Certified correlations of a spin-½ Heisenberg strip with three sites, one square and five hexagons per cell

Each cell n ∈ ℤ has spins aₙ, bₙ and cₙ of length ½ (ħ = 1), and

H = Σₙ [aₙ·bₙ + aₙ·aₙ₊₁ + bₙ·bₙ₊₁ + 2 (bₙ·cₙ₊₁ + cₙ·aₙ₊₂)].

Bound the mean of O = aₙ·bₙ, averaged over n, in every ground state, and then other correlations.

Bounds, including those on probabilities, are rounded outwards (lower ones down, upper ones up). Widths and probabilities come from the printed bounds.

The spectrum of O runs from −0.75 to 0.25. A matrix-product state of bond dimension χ = 48 has energy at most U = −2.6347 per cell. A ground state of H is a trial state for H + tΣₙO, so if that operator's energy is at least L(t), then t⟨O⟩ ≥ L(t) − U.

For t = 2, that operator is the sum of the translates of

K = 1.5 a₂·b₂ + 1.5 a₃·b₃ + a₂·a₃ + b₂·b₃ + 2 b₂·c₃ + 2 c₁·a₃.

The cluster also holds c₂, which this operator leaves free but the sectors count. The sectors of K begin at −3.8614 for total spin ½, −3.8614 for 3/2, −1.146 for 5/2 and 2.25 for 7/2. So ⟨O⟩ ≥ (−3.862 + 2.6347)/2 ≥ −0.614.

Averaged over translations, any state's density matrix on the consecutive sites a₁, b₁, c₁, a₂, b₂, c₂, a₃, b₃, c₃, a₄, b₄ (written a₁…b₄) has equal marginals on its first and last eight spins. Minimizing the energy over all such matrices, at round values of t picked with hindsight from the optimization below, gives:

t | L(t) | ⟨O⟩
−2 | −2.549 | ≤ −0.042
−1 | −2.529 | ≤ −0.105
−0.5 | −2.640 | ≤ 0.011
1 | −3.119 | ≥ −0.485
2 | −3.541 | ≥ −0.454
5 | −5.204 | ≥ −0.514

With t optimized for each side, and shown rounded, the interval closes as follows. Each row rests on separate certificates, which are not printed. At infinite t, H drops out, which leaves a bound on O alone, such as an end of its spectrum. Widths are fractions of the operator's spectral range.

best cluster tried of each length, by L(0) | L(0) | best t (lower, upper) | ⟨O⟩ | width | time
b₁…a₃ | −3.846 | ∞, −∞ | −0.75 to 0.25 | 100% | 0.05 s
c₁…c₃ | −3.202 | 3.3, −6.1 | −0.510 to 0.218 | 73% | 0.08 s
b₁…c₃ | −3.190 | 3.23, −6.07 | −0.504 to 0.208 | 71% | 0.1 s
b₁…a₄ | −2.794 | 3.07, −1.153 | −0.498 to −0.098 | 40% | 0.1 s
a₁…a₄ | −2.779 | 2.86, −1.1767 | −0.494 to −0.106 | 39% | 0.4 s
a₁…b₄ | −2.778 | 1.9, −1.17 | −0.453 to −0.110 | 34% | 2 s

Without any U, a₁…b₄ allows −0.75 to 0.25; with U = −1.74999 (χ = 1), −0.681 to 0.249; with U = −1.982 (χ = 2), −0.644 to 0.228; with U = −2.379 (χ = 4), −0.552 to 0.078; with U = −2.594 (χ = 8), −0.473 to −0.076.

The same method bounds other means. The last two columns, from the density matrix that gives L(0) and from the trial state, are uncertified.

operator | spectral range | proved on a₁…b₄ | width | at L(0) | trial state
aₙ·bₙ | 1 | −0.453 to −0.110 | 34% | −0.299 | −0.238
aₙ·aₙ₊₁ | 1 | −0.424 to −0.094 | 33% | −0.280 | −0.263
bₙ·cₙ₊₁ | 1 | −0.648 to −0.270 | 38% | −0.480 | −0.468
bₙ·cₙ | 1 | 0.041 to 0.234 | 19% | 0.163 | 0.162
aₙ·cₙ | 1 | −0.335 to 0.035 | 37% | −0.150 | −0.135
bₙ·aₙ₊₁ | 1 | 0.038 to 0.238 | 20% | 0.171 | 0.167
cₙ·cₙ₊₁ | 1 | −0.310 to 0.009 | 32% | −0.154 | −0.140
aₙ·bₙ₊₁ | 1 | 0.018 to 0.25 | 23% | 0.242 | 0.141
aₙ·cₙ₊₁ | 1 | 0.016 to 0.246 | 23% | 0.187 | 0.138

These averages over n have consequences. The spins bₙ and cₙ₊₁ are entangled for at least some n, as −0.27 < −0.25, the limit for separable states, and form a singlet with mean probability 52.0 to 89.8%. The signs of ⟨aₙ·cₙ⟩ and ⟨cₙ·cₙ₊₁⟩ stay open.